Four estimates tested against bounds for the quantum dimer model on an open ladder of five rungs

The bonds ⟨ij⟩ are 1–2, 1–3, 2–4, 3–4, 3–5, 4–6, 5–6, 5–7, 6–8, 7–8, 7–9, 8–10, 9–10. The states are the coverings of all sites by disjoint bonds. Each way of re-pairing two dimers has amplitude −t, and adds v to the energy of the covering that allows it. On which side of the lowest eigenvalue E₀ do the usual estimates from three moments of a state φ fall?
  (a) t = 2; v = 3; φ is built from a configuration of lowest energy
  (b) t = 1; v = −1; φ is built from a configuration of lowest energy
  (c) t = 1; v = −3; φ is spread over all configurations

Bounds are rounded outwards (lower ones down, upper ones up), while estimates and Ritz values are rounded to the nearest. Percentages come from the rounded numbers as printed.

(a) No off-diagonal element is positive, so by Perron–Frobenius some ground state is nonnegative and has every symmetry. Up to the site permutations (1 9)(2 10)(3 7)(4 8) and (1 10)(2 9)(3 8)(4 7)(5 6), the amplitudes (with their weights) are ψ₁ on [1–2 3–4 5–6 7–8 9–10] (1), ψ₂ on [1–2 3–4 5–6 7–9 8–10] (2), ψ₃ on [1–2 3–4 5–7 6–8 9–10] (2), ψ₄ on [1–2 3–5 4–6 7–9 8–10] (2), ψ₅ on [1–3 2–4 5–6 7–9 8–10] (1). The weight w counts the configurations that share an amplitude. H is symmetric for the squared norm Σ wψ², and ⟨H⟩ = Σ wψ(Hψ)/Σ wψ². On the amplitudes, H acts as
  (Hψ)₁ = 12ψ₁ − 4ψ₂ − 4ψ₃
  (Hψ)₂ = −2ψ₁ + 9ψ₂ − 2ψ₄ − 2ψ₅
  (Hψ)₃ = −2ψ₁ + 6ψ₃ − 2ψ₄
  (Hψ)₄ = −2ψ₂ − 2ψ₃ + 6ψ₄
  (Hψ)₅ = −4ψ₂ + 6ψ₅

φ = (0, 0, 1, 0, 0) has Hφ = (−4, 0, 6, −2, 0) and H²φ = (−72, 12, 48, −24, 0). Its means of H, H² and H³ are 12/2, 96/2, 960/2, so its energy is η = 6, with variance σ² = 12 and third central moment κ = 48. In the span of φ and Hφ, the Ritz values are η + y ± √(y² + σ²) with y = κ/(2σ²), here 8 ± √(4 + 12) ≈ 4.000, 12.000, and φ's squared overlap with the lower state is p = [1 + y/√(y² + σ²)]/2 ≈ 0.750.

For any positive ψ, the lowest level is a weighted average of the entry-by-entry ratios Hψ/ψ, as the overlap of ψ with that nonnegative ground state shows. So the least ratio is a lower bound (Barta), while ⟨H⟩ is an upper bound. ψ = (39, 42, 51, 52, 47) gives Hψ = (96, 102, 124, 126, 114), with ratios of about 2.46, 2.43, 2.43, 2.42, 2.43. The least gives E₀ ≥ 63/26 ≥ 2.4230, and ⟨H⟩ = (3744 + 8568 + 12648 + 13104 + 5358)/(1521 + 3528 + 5202 + 5408 + 2209) = 7237/2978 ≤ 2.4302.

Hence 2.4230 ≤ E₀ ≤ 2.4302, a gap of 0.20% of the trial energy's depth below the best unsymmetrized configuration (at 6). Numerically (uncertified) E₀ ≈ 2.43014, so the lower bound has over 99% of the slack.

Set against that enclosure, the estimates from φ (with the Ritz values and p unrounded) are
  Weinstein, η − σ: 2.536, above E₀
  Temple, η − σ²/(β − η) with the upper Ritz value for β: 4.000, above E₀
  Davidson, which multiplies the lower Ritz value's gain on η by 2 − p: 3.500, above E₀
  connected moments, η − σ⁴/κ: 3.000, above E₀
Temple's formula has returned the lower Ritz value, an upper bound: it needs a β that is at most the second level. Weinstein's interval η ± σ always holds some level, but here not the lowest.

(b) Now
  (Hψ)₁ = −4ψ₁ − 2ψ₂ − 2ψ₃
  (Hψ)₂ = −ψ₁ − 3ψ₂ − ψ₄ − ψ₅
  (Hψ)₃ = −ψ₁ − 2ψ₃ − ψ₄
  (Hψ)₄ = −ψ₂ − ψ₃ − 2ψ₄
  (Hψ)₅ = −2ψ₂ − 2ψ₅

φ = (1, 0, 0, 0, 0) has Hφ = (−4, −1, −1, 0, 0) and H²φ = (20, 7, 6, 2, 2). Its means of H, H² and H³ are −4, 20, −106, so η = −4, with σ² = 4 and κ = 6. The Ritz values are −13/4 ± √(9/16 + 4) ≈ −5.386, −1.114, and p ≈ 0.676.

ψ = (54, 30, 18, 13, 16) gives Hψ = (−312, −173, −103, −74, −92), with ratios of about −5.78, −5.77, −5.72, −5.69, −5.75. The least gives E₀ ≥ −52/9 ≥ −5.7778, and ⟨H⟩ = (−16848 − 10380 − 3708 − 1924 − 1472)/(2916 + 1800 + 648 + 338 + 256) = −5722/993 ≤ −5.7623.

Hence −5.7778 ≤ E₀ ≤ −5.7623, a gap of 0.88% of the trial energy's depth below the best unsymmetrized configuration (at −4). Numerically E₀ ≈ −5.7625, so the lower bound has 99% of the slack.

Set against that enclosure, the estimates from φ (with the Ritz values and p unrounded) are
  Weinstein: −6.000, below E₀
  Temple: −5.386, above E₀
  Davidson: −5.836, below E₀
  connected moments: −6.667, below E₀

(c) Now
  (Hψ)₁ = −12ψ₁ − 2ψ₂ − 2ψ₃
  (Hψ)₂ = −ψ₁ − 9ψ₂ − ψ₄ − ψ₅
  (Hψ)₃ = −ψ₁ − 6ψ₃ − ψ₄
  (Hψ)₄ = −ψ₂ − ψ₃ − 6ψ₄
  (Hψ)₅ = −2ψ₂ − 6ψ₅

φ = (1, 1, 1, 1, 1) has Hφ = (−16, −12, −8, −8, −8) and H²φ = (232, 140, 72, 68, 72). Its means of H, H² and H³ are −80/8, 864/8, −9888/8, so η = −10, with σ² = 8 and κ = 4. The Ritz values are −39/4 ± √(1/16 + 8) ≈ −12.589, −6.911, and p ≈ 0.544.

ψ = (57, 17, 9, 4, 5) gives Hψ = (−736, −219, −115, −50, −64), with ratios of about −12.91, −12.88, −12.78, −12.5, −12.8. The least gives E₀ ≥ −736/57 ≥ −12.9123, and ⟨H⟩ = (−41952 − 7446 − 2070 − 400 − 320)/(3249 + 578 + 162 + 32 + 25) ≤ −12.8986.

Hence −12.9123 ≤ E₀ ≤ −12.8986, a gap of 1.5% of the trial energy's depth below the best unsymmetrized configuration (at −12). Numerically E₀ ≈ −12.8990, so the lower bound has 97% of the slack.

Set against that enclosure, the estimates from φ (with the Ritz values and p unrounded) are
  Weinstein: −12.828, above E₀
  Temple: −12.589, above E₀
  Davidson: −13.770, below E₀
  connected moments: −26.000, below E₀